Shooting with a truncated series for a linear potential in two dimensions

(a) A particle in two dimensions has H = −∇² + V with V = r/20 (ħ²/2m = 1). E₀ is its lowest energy. Enclose E₀ with a few terms of a Taylor series.
(b) E₀ is its lowest energy with angular momentum ℓ = 1. The rest is as in (a).

Bounds are rounded outwards (lower ones down, upper ones up). Gaps and percentages come from the rounded numbers as printed.

(a) The ground state has no node, so work among radial states. Here ∇²ψ = ψ″ + ψ′/r, with weight r.

Solve (H − E)Pφ = 0 by a series P = Σcₙrⁿ with c₀ = 1, and cut it off, leaving (H − E)Pφ = Rφ. If P > 0 and R ≥ 0, Barta's inequality gives E₀ ≥ E. If R ≤ 0 up to a first zero of P, then Pφ cut off there is a trial state, and E₀ ≤ E.

With E = 1/5 and φ = e^(−r/2), n²cₙ = (n − 1/2)cₙ₋₁ − (9/20)cₙ₋₂ + (1/20)cₙ₋₃. So c₁ = (1/2) = 1/2 and c₂ = (3/4 − 9/20)/4 = 3/40. Stopping there,
  P = 3r²/40 + r/2 + 1 > 0
  R = 3r³/800 − 7r²/800 + r/80 = (3/800)r(r − 7/6)² + 71r/9600 ≥ 0
so E₀ ≥ 1/5 = 0.2.

With E = 3/10 and φ = e^(−r/2), n²cₙ = (n − 1/2)cₙ₋₁ − (11/20)cₙ₋₂ + (1/20)cₙ₋₃. So c₁ = (1/2) = 1/2, c₂ = (3/4 − 11/20)/4 = 1/20 and c₃ = (1/8 − 11/40 + 1/20)/9 = −1/90. Stopping there,
  P(13) = 1 + 13/2 + 169/20 − 2197/90 < 0
  −R = r⁴/1800 − 31r³/3600 + 149r²/3600 = (1/1800)r²(r − 31/4)² + 77r²/9600 ≥ 0 up to r = 13
so E₀ ≤ 3/10 = 0.3.

So 0.200 ≤ E₀ ≤ 0.300, a gap of 42% of the zero-point energy. Numerically (uncertified) E₀ ≈ 0.2358. On the same scale the lower bound misses it by 15%, and the upper by 27%.

(b) Writing ψ = re^(iθ)f(r) makes f a radial function in 4 dimensions, with ∇²f = f″ + 3f′/r and weight r³.

With E = 1/3 and φ = e^(−r/2), n(n + 2)cₙ = (n + 1/2)cₙ₋₁ − (7/12)cₙ₋₂ + (1/20)cₙ₋₃. So c₁ = (3/2)/3 = 1/2 and c₂ = (5/4 − 7/12)/8 = 1/12. Stopping there,
  P = r²/12 + r/2 + 1 > 0
  R = r³/240 − 17r²/720 + r/20 = (1/240)r(r − 17/6)² + 143r/8640 ≥ 0
so E₀ ≥ 1/3 > 0.333.

With E = 1/2 and φ = e^(−r/2), n(n + 2)cₙ = (n + 1/2)cₙ₋₁ − (3/4)cₙ₋₂ + (1/20)cₙ₋₃. So c₁ = (3/2)/3 = 1/2, c₂ = (5/4 − 3/4)/8 = 1/16 and c₃ = (7/32 − 3/8 + 1/20)/15 = −17/2400. Stopping there,
  P(19) = 1 + 19/2 + 361/16 − 116603/2400 < 0
  −R = 17r⁴/48000 − 27r³/3200 + 43r²/800 = (17/48000)r²(r − 405/34)² + 761r²/217600 ≥ 0 up to r = 19
so E₀ ≤ 1/2 = 0.5.

So 0.333 ≤ E₀ ≤ 0.500, a gap of 43% of the height above the bottom of the well. Numerically (uncertified) E₀ ≈ 0.3898. On the same scale the lower bound misses it by 15%, and the upper by 28%.